Bottom of the lowest band, from local energies, in a simple cubic lattice with space group Pn3̄m

A particle in the infinite continuum has H = −∇² + V, where

V = −0.2 C₁ − 0.2 C₂
C₁ = cos(x + y) − cos(x − y) + cyclic
C₂ = sin 2x sin 2y cos z + cyclic

Lengths are in units of a/2π and energies of (2πħ/a)²/2m, for a cube of side a. Reciprocal vectors G = (h, j, l) have integer entries, and |G|² = h² + j² + l². Bound the least energy E₀, which is measured from V's mean. “+ cyclic” adds the two images, under x → y → z → x, of all the terms before it in its sum.

Bounds are rounded outwards (lower ones down, upper ones up). Percentages come from the printed numbers.

Term by term V ≥ −(0.2×6 + 0.2×3) = −1.8, and subdividing the cell proves V ≥ v = −0.451. To improve on E₀ ≥ −0.451, write H = (∇ + ∇S)†·(∇ + ∇S) + ε, with S real and periodic. Here ε = V + ∇²S − |∇S|² is the local energy of exp(−S). The first term is nonnegative and annihilates exp(−S), so min ε ≤ E₀ ≤ max ε (Barta).

Build S from C₁ and C₂. Each symmetrized wave C below has −∇²C = tC, so its coefficient in ∇Cᵢ·∇Cⱼ is that in CᵢCⱼ times (tᵢ + tⱼ − t)/2.

wave | t | size at most
C₁ | 2 | 6
C₂ | 9 | 3
C₃ = cos x cos y cos z | 3 | 1
C₄ = cos 2x + cos 2y + cos 2z | 4 | 3
C₅ = cos 2x sin y sin z + cyclic | 6 | 3
C₆ = cos(2x + 2y) + cos(2x − 2y) + cyclic | 8 | 6
C₇ = sin 3x sin y + sin 3x sin z + cyclic | 10 | 6
C₈ = cos 3x cos y cos z + cyclic | 11 | 3
C₉ = cos 4x + cos 4y + cos 4z | 16 | 3
C₁₀ = cos 3x sin 2y sin 2z + cyclic | 17 | 3
C₁₁ = cos 4x sin y sin z + cyclic | 18 | 3
C₁₂ = cos(3x + 3y) − cos(3x − 3y) + cyclic | 18 | 6
C₁₃ = cos 3x cos 3y cos z + cyclic | 19 | 3
C₁₄ = cos 4x cos 2y + cos 4x cos 2z + cyclic | 20 | 6
C₁₅ = cos 4x sin 3y sin z + cos 4x sin y sin 3z + cyclic | 26 | 6
C₁₆ = cos(4x + 4y) + cos(4x − 4y) + cyclic | 32 | 6
C₁₇ = cos 4x sin 3y sin 3z + cyclic | 34 | 3
C₁₈ = cos 4x cos 4y cos 2z + cyclic | 36 | 3

C₁² = 3 − 2 C₁ − 2 C₄ − 4 C₅ + (1/2) C₆, so |∇C₁|² = 6 − 2 C₁ + 4 C₅ − C₆
C₁C₂ = −(3/2) C₃ − C₂ + C₈ + C₁₀ − (1/2) C₁₃, so ∇C₁·∇C₂ = −6 C₃ − C₂ − 3 C₁₀ + 2 C₁₃
C₂² = 3/8 − (1/8) C₁ + (1/8) C₄ + (1/4) C₇ − (1/4) C₉ − (1/4) C₁₁ − (1/8) C₁₂ − (1/8) C₁₄ − (1/4) C₁₅ + (1/16) C₁₆ − (1/4) C₁₇ + (1/8) C₁₈, so |∇C₂|² = 27/8 − C₁ + (7/8) C₄ + C₇ − (1/4) C₉ + (1/8) C₁₄ + C₁₅ − (7/16) C₁₆ + 2 C₁₇ − (9/8) C₁₈

For S = s₁C₁ + s₂C₂, ε has mean −6 s₁² − 3.375 s₂², and its terms include C₁ times −0.2 − 2 s₁ + 2 s₁² + s₂² and C₂ times −0.2 − 9 s₂ + 2 s₁s₂.

The coefficients −0.1 and −1/45 would make ∇²S cancel V. Tuned for a term-by-term estimate, S = −0.091 C₁ − 0.022 C₂ gives
ε = −0.0513195 − 0.000954 C₁ + 0.002004 C₂ + 0.024024 C₃ − 0.0004235 C₄ − 0.033124 C₅ + 0.008281 C₆ − 0.000484 C₇ + 0.000121 C₉ + 0.012012 C₁₀ − 0.008008 C₁₃ − 0.0000605 C₁₄ − 0.000484 C₁₅ + 0.00021175 C₁₆ − 0.000968 C₁₇ + 0.0005445 C₁₈.
The waves add up to at most 0.25850 in size, so E₀ ≥ −0.3099.

Tuned for the true minimum, S = −0.081 C₁ − 0.023 C₂ gives
ε = −0.041151375 − 0.024349 C₁ + 0.010726 C₂ + 0.022356 C₃ − 0.000462875 C₄ − 0.026244 C₅ + 0.006561 C₆ − 0.000529 C₇ + 0.00013225 C₉ + 0.011178 C₁₀ − 0.007452 C₁₃ − 0.000066125 C₁₄ − 0.000529 C₁₅ + 0.0002314375 C₁₆ − 0.001058 C₁₇ + 0.000595125 C₁₈.
Subdivision proves −0.0848 ≤ ε ≤ 0.229 everywhere.

Since min ε is concave in S, it can be maximized numerically, and then proved by subdivision. The listed waves join S in order of their terms' sizes in the last ε above. The shortfall is measured from the upper end of −0.05104 ≤ E₀ ≤ −0.05103, which Ritz's method and a Schur complement give in 683 fully symmetric functions (the ground state is positive, so it has that symmetry).

waves in S | rounded coefficients of C₁, C₂ | E₀ ≥ | relative shortfall | time
C₁ and C₂ | −0.081, −0.023 | −0.0843 | 65% | 3.7 s
+ C₅, C₆ | −0.088, −0.021 | −0.0714 | 40% | 3.9 s
+ C₃, C₁₀, C₁₃ | −0.090, −0.021 | −0.0549 | 7.6% | 0.5 s
+ C₄, C₇, C₁₅, C₁₇, C₁₈ | −0.090, −0.021 | −0.0532 | 4.3% | 0.7 s
+ C₈, C₉, C₁₁, C₁₂, C₁₄, C₁₆ | −0.090, −0.021 | −0.0524 | 2.7% | 0.9 s

The dual of the first row minimizes the energy over densities subject only to the uncertainty relation ⟨−∇²⟩ ≥ ⟨C₁⟩²/⟨6 − 2 C₁ + 4 C₅ − C₆⟩ and those for other mixtures of C₁ and C₂. These means are uncertified:

mean of | relaxed density | ground state
C₁ | 0.68 | 0.45
C₂ | 0.029 | 0.014
−∇² | 0.058 | 0.042

Second-order perturbation theory gives −0.2²×3/2 − 0.2²×(3/8)/9 ≈ −0.06167, which is provably too low, by about 21% of |E₀|.